Finite-size gap criteria for a 5-state chain with a matrix-product ground state

On an infinite chain with the states |0⟩, |1⟩, |2⟩, |3⟩, |4⟩, Ω has amplitudes ⋯A(s₁)A(s₂)⋯, where
A(0) = [[0,1,0], [0,0,2], [1,0,0]]
A(1) = [[0,0,1], [−1,0,0], [0,−1,0]]
A(2) = [[2,0,0], [0,1,0], [0,0,1]]
A(3) = [[0,0,1], [1,0,0], [0,2,0]]
A(4) = [[0,0,1], [−1,0,0], [0,1,0]]
In H = Σhᵢ, each h projects 2 adjacent sites on the kernel of their density matrix in Ω. Bound the bulk gap Δ.

All bounds are rounded outwards (lower ones down, upper ones up).

The entries of A(s₁)A(s₂) give the 2-site states that occur in Ω:
(1,1): −|01⟩ + |03⟩ − |04⟩ + |10⟩ + 4|22⟩ + |30⟩ + |40⟩
(1,2): |02⟩ − |11⟩ + 2|13⟩ + |14⟩ + 2|20⟩ − |31⟩ + 2|33⟩ + |34⟩ − |41⟩ + 2|43⟩ + |44⟩
(1,3): 2|00⟩ + |12⟩ + 2|21⟩ + 2|23⟩ + 2|24⟩ + |32⟩ + |42⟩
(2,1): 2|00⟩ − 2|12⟩ − |21⟩ + |23⟩ − |24⟩ + 2|32⟩ − 2|42⟩
(2,2): −2|01⟩ + 4|03⟩ + 2|04⟩ − |10⟩ + |22⟩ + |30⟩ − |40⟩
(2,3): 2|02⟩ − |11⟩ − |13⟩ − |14⟩ + 2|20⟩ + |31⟩ + |33⟩ + |34⟩ − |41⟩ − |43⟩ − |44⟩
(3,1): 2|02⟩ + |11⟩ − |13⟩ + |14⟩ + |20⟩ − 2|31⟩ + 2|33⟩ − 2|34⟩ − |41⟩ + |43⟩ − |44⟩
(3,2): |00⟩ − |12⟩ − |21⟩ + 2|23⟩ + |24⟩ + 2|32⟩ + |42⟩
(3,3): |01⟩ + |03⟩ + |04⟩ − 2|10⟩ + |22⟩ + 4|30⟩ + 2|40⟩
They span 9 of 25 dimensions. Products of length 2 span all 3×3 matrices and 3 sites have exactly 9 zero-energy states. So on any longer stretch those differ only by their end indices, and Ω is the infinite chain's only one. The range of h is the orthogonal complement, spanned by these vectors:
|12⟩ − |21⟩ + |24⟩ − |42⟩; |00⟩ − |21⟩ + |23⟩ − 2|32⟩; |00⟩ − 2|23⟩ + |32⟩ + |42⟩; 3|12⟩ − |21⟩ + |23⟩ − 2|24⟩ + |32⟩
|01⟩ + |03⟩ − |30⟩ + |40⟩; |01⟩ + |03⟩ − 2|04⟩ − |10⟩ − |40⟩; |01⟩ + |04⟩ + 2|10⟩ + |30⟩ − |40⟩; |01⟩ − |03⟩ + 2|04⟩ − 2|10⟩ + 2|22⟩ − 2|30⟩
|02⟩ − |20⟩ + |31⟩ + |43⟩; |11⟩ + |13⟩ − |41⟩ − |43⟩; |11⟩ − |14⟩ − |31⟩ + |34⟩; |11⟩ − |14⟩ − |41⟩ + |44⟩; |02⟩ + |13⟩ + |31⟩ − |34⟩ + |41⟩; |02⟩ − |14⟩ − |31⟩ − |33⟩ + |44⟩; |13⟩ − |14⟩ − |20⟩ + |33⟩ − |44⟩; |20⟩ + |31⟩ − |33⟩ − |34⟩ + |43⟩

H² is H plus anticommutators, and only those of overlapping terms can be negative. Projectors obey {h₁,h₂} ≥ −c(h₁ + h₂), where c² is the largest eigenvalue x < 1 of h₁h₂. Its distinct blocks with such an x above 0:
On the 47 states connected to |000⟩ h₁ and h₂ have ranks 32 and 32; x = 0.745
On the 39 states connected to |001⟩ h₁ and h₂ have ranks 24 and 24; x = 0.822
On the 39 states connected to |002⟩ h₁ and h₂ have ranks 24 and 24; x = 0.945
So c ≤ 0.973: H² ≥ (1 − 2c)H has coefficient −0.946 and fails.

Finite-size criteria. Let εₘ be the least nonzero level of m consecutive terms. Here ε₃ ≥ 0.0607, so for weights wⱼ the translates of (Σwⱼhⱼ)² sum to at least ε₃(Σwⱼ)²H/3, by Cauchy–Schwarz. That sum counts the products of terms n apart with weight qₙ = Σwⱼwⱼ₊ₙ. Compared with q₁H², it lacks only products of commuting terms, which are ≥ 0, and h² = h bounds its excess.
Knabe's flat weights: w = (1, 1, 1), q = (3, 2, 1), so 2H² + H ≥ (3²/3)·0.0607H, which is empty unless ε₃ > 1/3.
Gosset and Mozgunov's j(m + 1 − j): w = (3, 4, 3), q = (34, 24, 9), so 24H² + 10H ≥ (10²/3)·0.0607H, which is empty unless ε₃ > 3/10.

The transfer map E(X) = ΣA(s)XA(s)ᵀ is [[4,1,3], [3,1,4], [1,6,1]] on X₁₁,X₂₂,X₃₃ and [[2,2,−1], [2,1,2], [1,2,2]] on X₁₂,X₂₃,X₃₁ (likewise transposed). From (x − 8)(x² + 2x − 5)(x³ − 5x² + x + 11)² = 0 its top eigenvalue is λ = 8, with left eigenvector L = diag(1, 1, 1) and right R = diag(1, 1, 1). The next in modulus is 4.10, so the correlation length is 1.50.

One site has density matrix [[6,0,0,0,0], [0,3,0,−2,1], [0,0,6,0,0], [0,−2,0,6,2], [0,1,0,2,3]]/24. A single mode Σₓe^(ikx)(Oₓ − ⟨O⟩)Ω is orthogonal to Ω, so Δ is at most its energy f/S, where f and S are the Fourier sums over all x of ⟨O₀†HOₓ⟩ and of the connected Cₓ = ⟨O₀†Oₓ⟩. The 9 best distinct bounds from the |s⟩⟨t|, with k the best multiple of π/2 or π/3 for each O:
O | ⟨O⟩ | C₀, C₁, C₂ | f | k | S | Δ ≤
|0⟩⟨0| | 1/4 | 3/16, −1/64, 5/256 | 0.1792 − 0.02069 cos k | π | 193/688 | 0.713
|0⟩⟨2| | 0 | 1/4, 1/24, 11/512 | 0.2827 − 0.004071 cos k | 0 | 89/211 | 0.661
|0⟩⟨3| | 0 | 1/4, 3/64, 11/512 | 0.2645 + 0.04941 cos k | 0 | 551/1266 | 0.722
|2⟩⟨0| | 0 | 1/4, 1/24, 11/512 | 0.2437 − 0.01609 cos k | 0 | 89/211 | 0.540
|2⟩⟨1| | 0 | 1/8, 5/192, 1/256 | 0.1203 + 0.01027 cos k | 0 | 929/5064 | 0.712
|2⟩⟨2| | 1/4 | 3/16, 1/32, 1/128 | 0.2073 − 0.04421 cos k | 0 | 107/400 | 0.610
|2⟩⟨3| | 0 | 1/4, 1/24, 13/512 | 0.271 − 0.0509 cos k | 0 | 563/1266 | 0.495
|3⟩⟨0| | 0 | 1/4, 3/64, 11/512 | 0.3088 + 0.05716 cos k | 0 | 551/1266 | 0.841
|3⟩⟨2| | 0 | 1/4, 1/24, 13/512 | 0.2973 − 0.002877 cos k | 0 | 563/1266 | 0.663
Optimizing a plane wave of one tensor B that replaces the A's on 1, 2, 3 sites (36, 180, 900 parameters, 5 s) gives Δ ≤ 0.0849, 0.0643, 0.0612 at k = 0.

The lower bounds from each length follow, but no length makes a finite-size criterion positive. A semidefinite program also looks for a γ for which H² − γH splits into positive m-term pieces and positive distant products, so Δ ≥ γ.
m | largest matrix | εₘ ≥ | unknowns in the program | γ | seconds
2 | 47 | 0.0279 | 56 | fails (≈ −0.67) | 0.06
3 | 219 | 0.0607 | 2322 | fails (≈ −0.0032) | 6

So Δ ≤ 0.0612, and none of these lower bounds is positive.